Ranking 4 shapes of H₆⁵⁺

Shape I: Sites 1–6 are fixed in the xy plane at (0,3), (1,2), (3,0), (3,2), (4,1) and (6,1), with x in units of 0.55 and y in units of 0.55√3.
Shape II: Sites 1–6 are fixed in the xy plane at (0,0), (0,2), (1,1), (2,0), (3,1) and (5,1), with x in units of 0.55 and y in units of 0.55√3.
Shape III: Sites 1–6 are fixed in the xy plane at (0,0), (2,0), (2,2), (3,1), (5,1) and (7,1), with x in units of 0.55 and y in units of 0.55√3.
Shape IV: Sites 1–6 are fixed in the xy plane at (0,1), (1,0), (3,0), (4,1), (6,1) and (7,0), with x in units of 0.55 and y in units of 0.55√3.
Each site holds a proton. An electron in ℝ³ has H = −½Δ − Σ Zᵢ/rᵢ in atomic units, Zᵢ being the 6 charges and rᵢ its distances to them. How do I, II, III and IV rank by the ground energy E, and by E + U with the nuclear repulsion U?

Bounds are rounded outwards (lower ones down, upper ones up). Differences and the percentage come from the printed bounds.

First, each one's point group, its repulsion, and the upper bound from an atomic orbital exp(−Zᵢrᵢ) on the best site:
I (Cs): U = 5/1.1 + 5/√3.63 + 1/2.2 + 2/√8.47 + 1/3.3 + 1/√14.52 is in [8.8769, 8.8770]. Site 5 feels the potential 3/1.1 + 1/1.91 + 1/2.91 ≈ 3.59, and gives E ≤ −3.42.
II (Cs): U = 7/1.1 + 4/√3.63 + 2/2.2 + 2/√8.47 is in [10.0593, 10.0594]. Site 3 feels the potential 4/1.1 + 1/2.2 ≈ 4.09, and gives E ≤ −3.72.
III (Cs): U = 5/1.1 + 4/√3.63 + 2/2.2 + 3/√8.47 + 1/√15.73 is in [8.8369, 8.8370]. Site 4 feels the potential 3/1.1 + 1/1.91 + 1/2.2 ≈ 3.71, and gives E ≤ −3.52.
IV (C₂h): U = 5/1.1 + 4/√3.63 + 2/2.2 + 1/√8.47 + 2/3.3 + 1/√15.73 is in [8.7558, 8.7559]. Site 3 feels the potential 2/1.1 + 2/1.91 + 1/2.2 ≈ 3.32, and gives E ≤ −3.31.

By Lieb's monotonicity theorem, E can't fall if none of the 15 distances shrinks.
E(II) ≤ E(III): sending II's sites 1–6 to III's 2, 3, 4, 1, 5, 6 stretches R₃₄ from 1.1 to 1.91, R₄₅ from 1.1 to 2.91 and R₄₆ from 1.91 to 3.97.

Write E = −k²/2. Relative to −½Δ + k²/2, each k/rᵢ has the eigenvalue 1/n on the nth shell of Sturmians (hydrogen orbitals with exponent k) about its site. Raising these to 1/(N+1) past shell N can only strengthen the attraction, and dropping them only weaken it, so finite matrices enclose E (Birman–Schwinger). The table has these enclosures, and how many of the 6 pairs they order.
N | I | II | III | IV | by E | by E+U | time
2 | [−4.53, −2.76] | [−4.86, −3.25] | [−4.53, −2.76] | [−4.48, −2.67] | 0 | 0 | 0.1 s
4 | [−4.02, −3.74] | [−4.49, −4.29] | [−4.03, −3.76] | [−3.92, −3.62] | 3 | 3 | 0.1 s
6 | [−3.971, −3.918] | [−4.460, −4.427] | [−3.991, −3.945] | [−3.871, −3.820] | 5 | 4 | 0.2 s
8 | [−3.963, −3.945] | [−4.455, −4.441] | [−3.984, −3.967] | [−3.863, −3.844] | 6 | 6 | 0.7 s
10 | [−3.9603, −3.9515] | [−4.4522, −4.4456] | [−3.9806, −3.9725] | [−3.8596, −3.8506] | 6 | 6 | 3.2 s

With the best bounds above, the differences in E are III − II in [0.465, 0.480], I − III in [0.012, 0.030] and IV − I in [0.091, 0.110]. So II < III < I < IV. The widest enclosure is 1.5% of the least difference between II and IV, 0.586. Despite a smaller U, III binds the electron better than I. The differences in E + U are IV − III in [0.031, 0.049], I − IV in [0.011, 0.030] and II − I in [0.681, 0.698]. So III < IV < I < II. III beats IV although its nuclei repel more.